Is the CCSD density matrix that of any state? HPF⁺ with F–P–H at 150°, (6e, 6o)

The model geometry is Cs, with these bond lengths in Å: P–F 1.55; P–H 1.44. Angle: H–P–F 97°. From there the angle F–P–H is set to 150°. H is the Coulomb Hamiltonian of 6 electrons in the 6 natural orbitals of a ¹A′ CASSCF/cc-pVDZ solution, with 9 inner orbitals (8 a′, 1 a″) kept full. This finite model is defined by its integrals in double precision, and its lower bounds say nothing about the continuum.

Orbitals (Cs labels; main atomic weights; outer means beyond the valence shells):
1 (a″): F 2pπ
2 (a′): σ(P–F); F 2p 77%, P 3p 19%
3 (a′): σ(P–H); P 3p 50%, H 1s 42%
4 (a′): σ*(P–F, P–H); P 3p 35%, H 1s 32%
5 (a″), 6 (a′): partly outer

The determinant Φ with occupations |222000⟩ lies at −440.3039 hartree. E is H's lowest singlet eigenvalue, in millihartree (mEh) from there, and −E will be called the correlation energy. Which positivity conditions do the CCSD moments break, and does that take the CCSD energy below E?

Energy bounds are rounded outwards (lower ones down, upper ones up), and the Hartree–Fock, MP2, CCSD and CCSD(T) energies towards E. The bounds' gaps, and the percentages that follow, come from the printed numbers.

⟨H⟩ is linear in the one- and two-electron density matrices (the moments), so its minimum under conditions that every state obeys is a lower bound, here certified in interval arithmetic. The minimizing moments are called the optimum. With annihilators a, occupations n = a†a and their total N, ⟨B†B⟩ ≥ 0 for any linear combination B of monomials aa (D), a†a† (Q) or a†a (G). For aaa (T1) or a†aa (T2), the three-electron terms cancel in ⟨B†B + BB†⟩ ≥ 0. The moments are spin-invariant, and obey the sum rules ⟨X(N − 6)⟩ = ⟨XS_z⟩ = 0 for X = 1 or a†a.

Full CI (95 ¹A′ functions) gives a state Ψ with the leading weights |222000⟩ 0.950, |220200⟩ 0.016, |022020⟩ 0.0066, |112110⟩ 0.0063, |112011⟩ 0.0059, |220101⟩ 0.0047. Ψ proves E ≤ −89.913 and is numerically exact, so a lower bound's gap to that is its own slack. MP2, CCSD (iterated from the CISD amplitudes) and CCSD(T) are floating-point values for the same H, on the restricted Hartree–Fock solution that Φ relaxes to. Its HOMO–LUMO gap is 0.79 hartree. In mEh from Φ, it lies at −0.501, MP2 at −71.907, CCSD at −88.947 and CCSD(T) at −89.661.

The CCSD moments are symmetrized matrix elements between its left (Λ) and right states. They obey the sum rules and give its energy, but since the two states differ, squares need not be positive. Like the optima, they are uncertified. In this selection, n with no arrow counts both spins, and S is an orbital's spin.
rounded mean of | Ψ | CCSD | DQG+T1+T2 | DQG
n₁ | 1.973 | 1.974 | 1.972 | 1.971
n₂ | 1.970 | 1.971 | 1.970 | 1.967
n₃ | 1.956 | 1.956 | 1.956 | 1.955
n₄ | 0.054 | 0.053 | 0.054 | 0.057
n₅ | 0.027 | 0.026 | 0.027 | 0.029
n₆ | 0.021 | 0.021 | 0.021 | 0.021
a†₄↑a†₄↓a₃↓a₃↑ | −0.127 | −0.126 | −0.127 | −0.129
a†₅↑a†₅↓a₁↓a₁↑ | −0.082 | −0.081 | −0.083 | −0.085
a†₄↑a†₄↓a₂↓a₂↑ | −0.048 | −0.048 | −0.049 | −0.057
S₁·S₅ | −0.009 | −0.008 | −0.009 | −0.008
S₄·S₆ | −0.007 | −0.007 | −0.007 | −0.007

An eigenvalue is the least value of a condition's mean square over B with coefficients of norm 1. For the CCSD moments:
condition | eigenvalue | its operator B
D | −0.00005 | 0.90 a₅↓a₅↑ + 0.27 a₆↓a₆↑ + 0.23 a₆↓a₄↑ − 0.23 a₆↑a₄↓ + …
Q | −0.00005 | 0.70 a†₁↑a†₂↓ − 0.70 a†₁↓a†₂↑ + …
G | −0.00005 | 0.63 a†₁↑a₅↑ − 0.63 a†₁↓a₅↓ − 0.24 a†₃↑a₆↑ + 0.24 a†₃↓a₆↓ − 0.13 a†₂↑a₆↑ + …
T1 | above −10⁻⁵ | –
T2 | −0.00017 | 0.41 n₆↓a₄↑ + 0.36 n₄↓a₄↑ + 0.30 n₆↑a₄↑ + 0.28 a†₁↑a₅↑a₂↑ + 0.26 n₅↓a₄↑ + …

CCSD violates D, for example on orbitals 1 [F 2pπ], 2 [σ(P–F)] and 5 [partly outer]. Take B₁ = a₁↓a₁↑, B₂ = a₂↓a₂↑ and B₃ = a₅↓a₅↑.
rounded mean of | Ψ | CCSD
B₁†B₁ = n₁↑n₁↓ | 0.98009 | 0.98100
B₂†B₂ = n₂↑n₂↓ | 0.97858 | 0.97933
B₃†B₃ = n₅↑n₅↓ | 0.00724 | 0.00676
B₁†B₂ = a†₁↑a†₁↓a₂↓a₂↑ | 0.00215 | 0.00218
B₁†B₃ = a†₁↑a†₁↓a₅↓a₅↑ | −0.08245 | −0.08111
B₂†B₃ = a†₂↑a†₂↓a₅↓a₅↑ | −0.00994 | −0.01006
For B = 6B₁ + B₂ + 72B₃, the last column gives ⟨B†B⟩ = 36×0.98100 + 0.97933 + 5184×0.00676 + 12×0.00218 − 864×0.08111 − 144×0.01006 = −0.16235, against 1.15162 in Ψ.

CCSD violates Q, for example on orbitals 1 [F 2pπ], 2 [σ(P–F)] and 5 [partly outer]. Take B₁ = a†₅↑a†₅↓, B₂ = a†₂↑a†₂↓ and B₃ = a†₁↑a†₁↓.
rounded mean of | Ψ | CCSD
B₁†B₁ = (1−n₅↑)(1−n₅↓) = 1 − n₅↑ − n₅↓ + n₅↑n₅↓ | 0.98021 | 0.98111
B₂†B₂ = (1−n₂↑)(1−n₂↓) = 1 − n₂↑ − n₂↓ + n₂↑n₂↓ | 0.00869 | 0.00839
B₃†B₃ = (1−n₁↑)(1−n₁↓) = 1 − n₁↑ − n₁↓ + n₁↑n₁↓ | 0.00735 | 0.00688
B₁†B₂ = a₅↓a₅↑a†₂↑a†₂↓ = a†₂↑a†₂↓a₅↓a₅↑ | −0.00994 | −0.01006
B₁†B₃ = a₅↓a₅↑a†₁↑a†₁↓ = a†₁↑a†₁↓a₅↓a₅↑ | −0.08245 | −0.08111
B₂†B₃ = a₂↓a₂↑a†₁↑a†₁↓ = a†₁↑a†₁↓a₂↓a₂↑ | 0.00215 | 0.00218
For B = B₁ − 2B₂ + 12B₃, the last column gives ⟨B†B⟩ = 0.98111 + 4×0.00839 + 144×0.00688 + 4×0.01006 − 24×0.08111 − 48×0.00218 = −0.00565, against 0.03113 in Ψ.

CCSD violates G, for example on orbitals 1 [F 2pπ], 2 [σ(P–F)] and 5, 6 [partly outer]. Take B₁ = a†₅↑a₁↓, B₂ = a†₁↑a₅↓ and B₃ = a†₂↑a₆↓.
rounded mean of | Ψ | CCSD
B₁†B₁ = n₁↓(1−n₅↑) = n₁↓ − n₁↓n₅↑ | 0.980226 | 0.981139
B₂†B₂ = (1−n₁↑)n₅↓ = n₅↓ − n₁↑n₅↓ | 0.007375 | 0.006904
B₃†B₃ = (1−n₂↑)n₆↓ = n₆↓ − n₂↑n₆↓ | 0.004303 | 0.004177
B₁†B₂ = a†₁↓a₅↑a†₁↑a₅↓ = −a†₁↑a†₁↓a₅↓a₅↑ | 0.082448 | 0.081107
B₁†B₃ = a†₁↓a₅↑a†₂↑a₆↓ = a†₁↓a†₂↑a₆↓a₅↑ | −0.011021 | −0.011126
B₂†B₃ = a†₅↓a₁↑a†₂↑a₆↓ = −a†₂↑a†₅↓a₆↓a₁↑ | −0.001870 | −0.001903
For B = B₁ − 12B₂ − 3B₃, the last column gives ⟨B†B⟩ = 0.981139 + 144×0.006904 + 9×0.004177 − 24×0.081107 + 6×0.011126 − 72×0.001903 = −0.003920, against 0.033687 in Ψ.

The lower bounds L are:
conditions | L | gap over −E | seconds
DQ | −269.275 | 199% | 0.02
DQG | −92.199 | 2.5% | 0.05
DQG+T1 | −91.025 | 1.2% | 0.08
DQG+T1+T2 | −90.169 | 0.28% | 0.4
Each comes with an identity ⟨H⟩ − L = a sum of squares, which holds for any moments that obey the sum rules. Split by condition, the certificates found give, in mEh:
certificate | moments | D | Q | G | T1 | T2 | rounding | ⟨H⟩ − L
DQ | Ψ | 92.228 | 87.133 | – | – | – | 0.001 | 179.362
DQ | CCSD | 89.356 | 90.972 | – | – | – | 0.000 | 180.328
DQG | Ψ | 0.262 | 0.207 | 1.816 | – | – | 0.001 | 2.286
DQG | CCSD | 0.262 | 0.205 | 2.784 | – | – | 0.001 | 3.252
DQG+T1 | Ψ | 0.100 | 0.010 | 0.895 | 0.106 | – | 0.001 | 1.112
DQG+T1 | CCSD | 0.053 | 0.013 | 1.833 | 0.179 | – | 0.000 | 2.078
DQG+T1+T2 | Ψ | 0.000 | 0.000 | 0.173 | 0.002 | 0.081 | 0.000 | 0.256
DQG+T1+T2 | CCSD | 0.000 | 0.003 | 0.448 | 0.005 | 0.767 | −0.001 | 1.222

CCSD is at least 0.966 mEh above E (about 1.1% of −E), although no state has its moments. CCSD(T) is at least 0.252 mEh above E (about 0.28% of −E). MP2 is at least 18.006 mEh above E (about 20% of −E).